How much charge puts NaHe¹²⁺'s 2pπ level at −19.53125?

An electron in ℝ³ has H = −½Δ − λ(11/r_A + 2/r_B) in atomic units, with A and B fixed 0.8 apart. 2pπ is the lowest level with axial angular momentum 1. We enclose the coupling λ at which its energy is −19.53125.

Bounds are rounded outwards (lower ones down, upper ones up), and the denominator ⟨P·WP⟩ is rounded down. Gaps come from the printed bounds.

Put ξ = (r_A+r_B)/0.8, η = (r_B−r_A)/0.8 and ψ = (x+iy)e^(−2.5ξ)P(ξ,η), with AB along z. Times 2r_Ar_B, the equation becomes LP = λWP, with W = 10.4ξ + 7.2η ≥ 3.2 and
LP = −(ξ²−1)(P_ξξ − 5P_ξ) − 4ξ(P_ξ − 2.5P) − (1−η²)(P_ηη − 6.25P) + 4ηP_η.
L is symmetric for the weight [(ξ²−1)(1−η²)]e^(−5ξ), under which ξ and η are independent, with ⟨ξ⟩ = 43/30, ⟨ξ²⟩ = 161/75, ⟨η²⟩ = 1/5, ⟨η⁴⟩ = 3/35, ⟨η⁶⟩ = 1/21, ⟨η⁸⟩ = 1/33, ⟨η¹⁰⟩ = 3/143 and ⟨η¹²⟩ = 1/65.

λ is the lowest eigenvalue of this problem, and Temple's bound needs a floor ρ under the second. The values of 1/λ are the eigenvalues of the attraction relative to −½Δ + 19.53125. For one charge Z they are (4/25)Z times 1/2 (once), 1/3, 1/4, …, from hydrogen's levels at m = 1. By Weyl's inequality, the sum's second is at most A's second plus B's first. So 1/λ₂ ≤ (44/25)(1/3) + (8/25)(1/2), and ρ = 75/56 will do. Adding the two top ones already gives λ ≥ 25/26.

L acts as
L(1) = 6.25 + 10ξ − 6.25η²,
L(η) = 10.25η + 10ξη − 6.25η³,
L(η²) = −2 + 16.25η² + 10ξη² − 6.25η⁴,
L(η³) = −6η + 24.25η³ + 10ξη³ − 6.25η⁵,
L(η⁴) = −12η² + 34.25η⁴ + 10ξη⁴ − 6.25η⁶,
so P = 4 + 8η + 10η² + 8η³ + 3η⁴ has LP = 5 + 40ξ + 34η + 80ξη + 101.5η² + 100ξη² + 144η³ + 80ξη³ + 40.25η⁴ + 30ξη⁴ − 50η⁵ − 18.75η⁶ and WP = 41.6ξ + 28.8η + 83.2ξη + 57.6η² + 104ξη² + 72η³ + 83.2ξη³ + 57.6η⁴ + 31.2ξη⁴ + 21.6η⁵.
Then ⟨P·LP⟩/⟨P·WP⟩ ≈ 1480.60/1394.07, the mean, is between 1.062 and 1.0621, so λ ≤ 1.0621. The residual f = LP − 1.06WP is
5 − 4.096ξ + 3.472η − 8.192ξη + 40.444η² − 10.24ξη² + 67.68η³ − 8.192ξη³ − 20.806η⁴ − 3.072ξη⁴ − 72.896η⁵ − 18.75η⁶.
Averaged over η, f² is about 177.31 − 224.06ξ + 76.103ξ², and its exact coefficients give ⟨f²⟩ ≤ 19.6. The variance is at most ⟨f²/W⟩/⟨P·WP⟩, and W ≥ 3.2 puts that under 19.6/(3.2×1394.07) ≤ 0.00440. Temple's bound, mean − variance/(ρ − mean), is λ ≥ 1.062 − 0.00440/(75/56 − 1.0621) ≥ 1.046.

Goerisch's device recovers what W ≥ 3.2 wastes: for any polynomial w, ⟨f²/W⟩ ≤ 2⟨fw⟩ − ⟨Ww²⟩ + ⟨(f−Ww)²⟩/3.2. From 6.13 at w = 0, the best w of degrees (0,1) in ξ and η gives 5.79 (λ ≥ 1.0470), (1,2) gives 3.97 (λ ≥ 1.0517), (1,4) gives 1.60 (λ ≥ 1.0578), (2,6) gives 1.12 (λ ≥ 1.0591) and (4,8) gives 1.11 (λ ≥ 1.0591).

At w = 0, dropping any term but the 4 from 4 + 8η + 10η² + 8η³ + 3η⁴ leaves only λ ≤ 1.17 without 8η, only λ ≤ 1.13 without 10η², [0.57, 1.09] without 8η³ and [1.000, 1.065] without 3η⁴.

Lehmann's method maximizes Temple's bound over all P of given degrees in ξ and η, still with ρ = 75/56. The small w has the same degrees as P, and the large w, which the gap refers to, one more in ξ and two more in η. Each row raises whichever degree turns out to help more.
degrees | λ ≥ (small w) | λ ≥ (large w) | λ ≤ | gap/λ | time
(0,0) | none | none | 1.297 | – | 2 ms
(0,1) | 0.521 | 0.945 | 1.126 | 17% | 3 ms
(0,2) | 0.971 | 1.034 | 1.074 | 3.8% | 4 ms
(0,3) | 1.0388 | 1.0546 | 1.0630 | 0.79% | 6 ms
(0,4) | 1.0534 | 1.0596 | 1.0617 | 0.20% | 9 ms
(0,5) | 1.0557 | 1.0603 | 1.0616 | 0.12% | 10 ms
(1,5) | 1.060783 | 1.061006 | 1.061102 | 0.0090% | 40 ms
(1,6) | 1.060939 | 1.061061 | 1.061097 | 0.0034% | 50 ms
(2,6) | 1.0610744 | 1.0610863 | 1.0610913 | 0.00047% | 0.1 s

By scaling, charges 11 and 2 at the distance 0.8λ have the energy (−19.53125)/λ². By the virial theorem, distance times energy falls as they part, so NaHe¹²⁺ at 0.8 has 2pπ above (−19.53125)/1.061086 ≥ −18.41.